Local energies for the quantum dimer model on a graph of twelve sites and 21 bonds

The bonds ⟨ij⟩ are 1–2, 1–3, 2–3, 2–4, 3–4, 3–5, 3–6, 4–6, 5–6, 5–7, 5–8, 6–8, 6–9, 7–8, 8–9, 8–10, 9–10, 9–11, 9–12, 10–12, 11–12. The states are the coverings of all sites by disjoint bonds. Each way of re-pairing two dimers has amplitude −t, and adds v to the energy of the covering that allows it. Enclose the lowest eigenvalue E₀ for
  (a) t = 2; v = −3
  (b) t = 1; v = −2

Bounds are rounded outwards (lower ones down, upper ones up). Percentages come from the rounded numbers as printed.

(a) No off-diagonal element is positive, so by Perron–Frobenius some ground state is nonnegative and has every symmetry. The amplitudes are ψ₁ on [1–2 3–4 5–6 7–8 9–10 11–12], ψ₂ on [1–2 3–4 5–6 7–8 9–11 10–12], ψ₃ on [1–2 3–4 5–7 6–8 9–10 11–12], ψ₄ on [1–2 3–4 5–7 6–8 9–11 10–12], ψ₅ on [1–2 3–4 5–7 6–9 8–10 11–12], ψ₆ on [1–2 3–5 4–6 7–8 9–10 11–12], ψ₇ on [1–2 3–5 4–6 7–8 9–11 10–12], ψ₈ on [1–3 2–4 5–6 7–8 9–10 11–12], ψ₉ on [1–3 2–4 5–6 7–8 9–11 10–12], ψ₁₀ on [1–3 2–4 5–7 6–8 9–10 11–12], ψ₁₁ on [1–3 2–4 5–7 6–8 9–11 10–12], ψ₁₂ on [1–3 2–4 5–7 6–9 8–10 11–12]. On the amplitudes, H acts as
  (Hψ)₁ = −12ψ₁ − 2ψ₂ − 2ψ₃ − 2ψ₆ − 2ψ₈
  (Hψ)₂ = −2ψ₁ − 12ψ₂ − 2ψ₄ − 2ψ₇ − 2ψ₉
  (Hψ)₃ = −2ψ₁ − 12ψ₃ − 2ψ₄ − 2ψ₅ − 2ψ₁₀
  (Hψ)₄ = −2ψ₂ − 2ψ₃ − 9ψ₄ − 2ψ₁₁
  (Hψ)₅ = −2ψ₃ − 6ψ₅ − 2ψ₁₂
  (Hψ)₆ = −2ψ₁ − 6ψ₆ − 2ψ₇
  (Hψ)₇ = −2ψ₂ − 2ψ₆ − 6ψ₇
  (Hψ)₈ = −2ψ₁ − 9ψ₈ − 2ψ₉ − 2ψ₁₀
  (Hψ)₉ = −2ψ₂ − 2ψ₈ − 9ψ₉ − 2ψ₁₁
  (Hψ)₁₀ = −2ψ₃ − 2ψ₈ − 12ψ₁₀ − 2ψ₁₁ − 2ψ₁₂
  (Hψ)₁₁ = −2ψ₄ − 2ψ₉ − 2ψ₁₀ − 9ψ₁₁
  (Hψ)₁₂ = −2ψ₅ − 2ψ₁₀ − 6ψ₁₂
The row sums are −20, −20, −20, −15, −10, −10, −10, −15, −15, −20, −15, −10, so E₀ ≥ −20 (Gershgorin).

For any positive ψ, the lowest level is a weighted average of the entry-by-entry ratios Hψ/ψ, as the overlap of ψ with that nonnegative ground state shows. So the least ratio is a lower bound (Barta), while ⟨H⟩ is an upper bound. ψ = (3, 3, 3, 2, 1, 1, 1, 2, 2, 3, 2, 1) gives Hψ = (−54, −52, −54, −34, −14, −14, −14, −34, −32, −52, −32, −14), with ratios of about −18, −17.33, −18, −17, −14, −14, −14, −17, −16, −17.33, −16, −14. The least gives E₀ ≥ −18, and ⟨H⟩ = (−162 − 156 − 162 − 68 − 14 − 14 − 14 − 68 − 64 − 156 − 64 − 14)/(9 + 9 + 9 + 4 + 1 + 1 + 1 + 4 + 4 + 9 + 4 + 1) = −239/14 ≤ −17.0714.

ψ = (14, 12, 14, 8, 3, 3, 3, 8, 7, 12, 7, 3) gives Hψ = (−242, −208, −242, −138, −52, −52, −48, −138, −117, −208, −117, −48), with ratios of about −17.29, −17.33, −17.29, −17.25, −17.33, −17.33, −16, −17.25, −16.71, −17.33, −16.71, −16. The least gives E₀ ≥ −52/3 ≥ −17.3334, and ⟨H⟩ = (−3388 − 2496 − 3388 − 1104 − 156 − 156 − 144 − 1104 − 819 − 2496 − 819 − 144)/(196 + 144 + 196 + 64 + 9 + 9 + 9 + 64 + 49 + 144 + 49 + 9) = −8107/471 ≤ −17.2123.

Hence −17.3334 ≤ E₀ ≤ −17.2123, a gap of 2.3% of the trial energy's depth below the best unsymmetrized configuration (at −12). Numerically (uncertified) E₀ ≈ −17.2197, so the lower bound has 94% of the slack.

(b) Now
  (Hψ)₁ = −8ψ₁ − ψ₂ − ψ₃ − ψ₆ − ψ₈
  (Hψ)₂ = −ψ₁ − 8ψ₂ − ψ₄ − ψ₇ − ψ₉
  (Hψ)₃ = −ψ₁ − 8ψ₃ − ψ₄ − ψ₅ − ψ₁₀
  (Hψ)₄ = −ψ₂ − ψ₃ − 6ψ₄ − ψ₁₁
  (Hψ)₅ = −ψ₃ − 4ψ₅ − ψ₁₂
  (Hψ)₆ = −ψ₁ − 4ψ₆ − ψ₇
  (Hψ)₇ = −ψ₂ − ψ₆ − 4ψ₇
  (Hψ)₈ = −ψ₁ − 6ψ₈ − ψ₉ − ψ₁₀
  (Hψ)₉ = −ψ₂ − ψ₈ − 6ψ₉ − ψ₁₁
  (Hψ)₁₀ = −ψ₃ − ψ₈ − 8ψ₁₀ − ψ₁₁ − ψ₁₂
  (Hψ)₁₁ = −ψ₄ − ψ₉ − ψ₁₀ − 6ψ₁₁
  (Hψ)₁₂ = −ψ₅ − ψ₁₀ − 4ψ₁₂
The row sums are −12, −12, −12, −9, −6, −6, −6, −9, −9, −12, −9, −6, so E₀ ≥ −12.

ψ = (5, 4, 5, 3, 1, 1, 1, 3, 2, 4, 2, 1) gives Hψ = (−53, −43, −53, −29, −10, −10, −9, −29, −21, −43, −21, −9), with ratios of about −10.6, −10.75, −10.6, −9.67, −10, −10, −9, −9.67, −10.5, −10.75, −10.5, −9. The least gives E₀ ≥ −43/4 = −10.75, and ⟨H⟩ = (−265 − 172 − 265 − 87 − 10 − 10 − 9 − 87 − 42 − 172 − 42 − 9)/(25 + 16 + 25 + 9 + 1 + 1 + 1 + 9 + 4 + 16 + 4 + 1) = −585/56 ≤ −10.4464.

ψ = (16, 13, 16, 8, 3, 3, 3, 8, 6, 13, 6, 3) gives Hψ = (−168, −137, −168, −83, −31, −31, −28, −83, −63, −137, −63, −28), with ratios of about −10.5, −10.54, −10.5, −10.375, −10.33, −10.33, −9.33, −10.375, −10.5, −10.54, −10.5, −9.33. The least gives E₀ ≥ −137/13 ≥ −10.5385, and ⟨H⟩ = (−2688 − 1781 − 2688 − 664 − 93 − 93 − 84 − 664 − 378 − 1781 − 378 − 84)/(256 + 169 + 256 + 64 + 9 + 9 + 9 + 64 + 36 + 169 + 36 + 9) = −1896/181 ≤ −10.4751.

Hence −10.5385 ≤ E₀ ≤ −10.4751, a gap of 2.6% of the trial energy's depth below the best unsymmetrized configuration (at −8). Numerically E₀ ≈ −10.4791, so the lower bound has 94% of the slack.